Random isotopes in a harmonic comb: the zero-point energy

Atoms of mass 1 on the infinite comb (a backbone of A sites, each with one B site hanging from it) have one displacement x each. An A site (1/2 of all) has 2 backbone bonds and 1 tooth bond, and a B site has 1 tooth bond. A bond costs ½K(x_i − x_j)², with K = 1 (backbone) and 2 (tooth), and each site has a tether 2x². Independently, with probability 1/2, each B atom has its mass multiplied by 1/2.
Bound the quantum ground-state energy per atom, e, with ħ = 1.

Bounds and ranges, including those in percent, are rounded outwards (lower ends down, upper ends up). Gaps and other percentages come from the printed bounds.

Let ξ = 1 or 2 be the factor on a B atom's inverse mass, so that ξ_k = ⟨ξᵏ⟩ = 3/2, 5/2, 9/2, 17/2, 33/2. With D the force-constant matrix in mass-weighted coordinates, e = ½ tr √D per atom. This is 1.3023100 to 1.3023101 if every ξ = 1, and 1.5533196 to 1.5533197 if every ξ = 2. It is jointly concave in the ξ's and, as a trace norm, jointly convex in their square roots. By Jensen's inequality, the uniform crystal with ξ = 3/2 gives e ≤ 1.438388, and that with ξ = 1.457 ≤ ⟨√ξ⟩² gives e ≥ 1.427670. With Φ the force constants, D has the spectrum of D′ = √Φ M⁻¹ √Φ, which is linear in the ξ's. Raising one ξ lowers D′^(−1/2), and with it the slope of e in any other, so e is also concave in the probability. Two pure domains thus give e ≥ 1/2 × 1.3023100 + 1/2 × 1.5533196 ≥ 1.427814.

At most μ₀ = 1 mode per atom can have ω > 0. The moments μ_k = tr Dᵏ per atom are sums over closed walks on the atoms. Staying has the weight 8/m on A and 6/m on B, and stepping along a bond −K/m. Using one B atom j times brings a factor ξ_j:
μ₁ = 4 + 3ξ₁ = 17/2
μ₂ = 33 + 4ξ₁ + 18ξ₂ = 84
μ₃ = 280 + 48ξ₁ + 36ξ₂ + 108ξ₃ = 928
μ₄ = 2435 + 528ξ₁ + 400ξ₂ + 288ξ₃ + 648ξ₄ = 11031
μ₅ = 21624 + 5600ξ₁ + 4280ξ₂ + 3120ξ₃ + 2160ξ₄ + 3888ξ₅ = 137276

Now 2e sums ω over the modes, and μ_k sums ω²ᵏ. By Hölder's inequality, e ≤ ½√(μ₀μ₁) ≤ 1.4578 and e ≥ ½√(μ₁³/μ₂) ≥ 1.3519. Polynomials that are nonnegative for ω ≥ 0 and have no odd power beyond ω, summed over the modes, do better:
(ω − 3)⁴(ω² + 12ω + 45) = ω⁶ − 45ω⁴ + 1215ω² − 3888ω + 3645 ≥ 0, so 7776e ≤ 3645μ₀ + 1215μ₁ − 45μ₂ + μ₃, or e ≤ 1.4302.
ω(ω − 3)⁴(ω³ + 12ω² + 52.2ω + 86.4) = ω⁸ − 37.8ω⁶ + 567ω⁴ − 5103ω² + 6998.4ω ≥ 0, so 13996.8e ≥ 5103μ₁ − 567μ₂ + 37.8μ₃ − μ₄, or e ≥ 1.4142.

Such polynomials with n double roots need the moments up to μ_2n, and the best roots are Gauss nodes. The moments are exact, from an expansion in the fluctuations of ξ with the listed number of terms.
n | μ_2n/μ_(2n−1) | terms | e ≥ | e ≤ | gap/upper bound | seconds from n − 1 to n
2 | 11.9 | 58 | 1.4224 | 1.4287 | 0.44% | 0.002
3 | 12.8 | 121 | 1.42753 | 1.42785 | 0.022% | 0.002
4 | 13.2 | 229 | 1.427794 | 1.427817 | 0.0016% | 0.002
5 | 13.4 | 409 | 1.427812 | 1.427815 | 0.00021% | 0.002
The moments haven't caught up with the lower bound from uniform crystals, and 1.427814 ≤ e ≤ 1.427815.

The random mixture lies at most 0.000015% above two pure domains. At other probabilities, with n = 15:
probability | μ₁ | μ₂ | e ≥ | e ≤ | excess over domains
0.1 | 7.3 | 60.8 | 1.327410 | 1.327411 | at most 3.1×10⁻⁶%
0.25 | 7.75 | 69.5 | 1.365062 | 1.365063 | at most 0.000044%
0.75 | 9.25 | 98.5 | 1.490567 | 1.490568 | at most 0.000054%
0.9 | 9.7 | 107.2 | 1.528218 | 1.528219 | at most 0.000024%